One electron on the bare nuclei of C₂H₆Si (SMILES C=C[SiH3])

The 9 nuclei of C₂H₆Si are fixed by this idealized Z-matrix, in bohr and degrees:
C1
C2 C1 2.55
Si3 C2 3.45 C1 127
H4 C1 2.05 C2 123 Si3 0
H5 C1 2.05 C2 121 Si3 180
H6 C2 2.05 C1 120 H4 180
H7 Si3 2.8 C2 110 C1 0
H8 Si3 2.8 C2 110 C1 120
H9 Si3 2.8 C2 110 C1 −120
One nonrelativistic electron in ℝ³ has H = −½Δ − Σ Zᵢ/rᵢ in atomic units. We enclose the deepest levels of this ion, C₂H₆Si³¹⁺.

Bounds are rounded outwards (lower ones down, upper ones up). Percentages come from the printed numbers.

Near a nucleus Z, the other 8 attract by Φ + U₁ + U₂ + …, where the multipole Uₗ has the angular mean square (Mₗrˡ)²/(2l+1), so M₁ is the field. Its 1s level should be near e = −Z²/2 − Φ. Distances are shown rounded, but all sums use them unrounded.
Si3: Φ = 6/5.38 + 6/3.45 + 1/5.84 + 1/7.26 + 1/4.65 + 3×1/2.8 ≈ 4.449, so e ≈ −102.449. The fields, 0.50 from C2, 0.21 from C1, 0.13 from H7, 0.13 from H8 and 4 more, combine to M₁ = 0.652; M₂ = 0.145 and M₃ = 0.076.

Cutting space into disjoint balls and their exterior, with Neumann conditions, lowers every level. For a nucleus alone in a ball of radius d, the slopes of hydrogen's regular s and p solutions at Zd give floors, in units of Z²: Si (d = 1) has its first two levels above −0.501×196 and −0.127×196; C (d = 0.8) has no level under −0.509×36; H (d = 0.6) has no level under −2.557. In Si3's ball the others attract by at most Σ Z/(distance − 1) ≈ 6/4.38 + 6/2.45 + 1/4.84 + 1/6.26 + 1/3.65 + 3×1/1.8, which rounds up to 6.2. The exterior's potential is harmonic, so it is lowest on some ball's surface. For each ball, here are that attraction, the floors under its first two levels, and the floor under the potential on its surface.
ball | others | first | second | surface
C1 | 9.0 | −27.4 | – | −16.5
C2 | 10.9 | −29.3 | – | −18.4
Si3 | 6.2 | −104.4 | −31.1 | −20.2
H6 (the worst H) | 10.4 | −13.0 | – | −12.1
So at most one level lies under ρ = −31.1, set by Si3's second level, and the ground energy is at least −104.4, against −512 for the united atom. The balls tried give no ρ a full hartree above the 1s levels of C, so those aren't enclosed.

With that count, Temple's lower bound lies about σ²/(−31.1 − e) under the energy of a trial function with variance σ². A plain 1s has σ² ≈ M₁²/Z² + 9M₂²/2Z⁴ + 45M₃²/Z⁶. The factor 1 + Σ Uₗ(1/(lZ²) + r/((l+1)Z)), over l ≤ L, cancels those multipoles and gains about 9M₁²/4Z⁴ + 15M₂²/2Z⁶ + 525M₃²/8Z⁸.
Si3: σ² ≈ 0.652²/196 + 0.145²/8537 + 0.076²/167323 ≈ 0.0022, and with every remainder bounded it is at most 0.0022, costing 0.0022/71.3 = 3.1×10⁻⁵. Polarizing gains 2.5×10⁻⁵ + 2.1×10⁻⁸ + 2.6×10⁻¹⁰, and leaves σ² ≤ 2.7×10⁻⁶, 4.1×10⁻⁸, 4.7×10⁻⁹ for L = 1, 2, 3.

Temple's and Ritz's bounds take 0.1 s of interval arithmetic. The table has the level's enclosure without polarization, its widths before rounding as L grows, and the best enclosure.
level | near | L=0 | widths at L=1, 2, 3 | best | width/Φ
1 | Si3 | [−102.449070, −102.449038] | 4×10⁻⁸, 6×10⁻¹⁰, 7×10⁻¹¹ | [−102.449063370, −102.449063369] | 2×10⁻⁸%

To more digits Si3's e is in [−102.4490385, −102.4490384], so level 1 lies between 2.48×10⁻⁵ and 2.50×10⁻⁵ below it. The balls' −104.4 was 1.9% too low.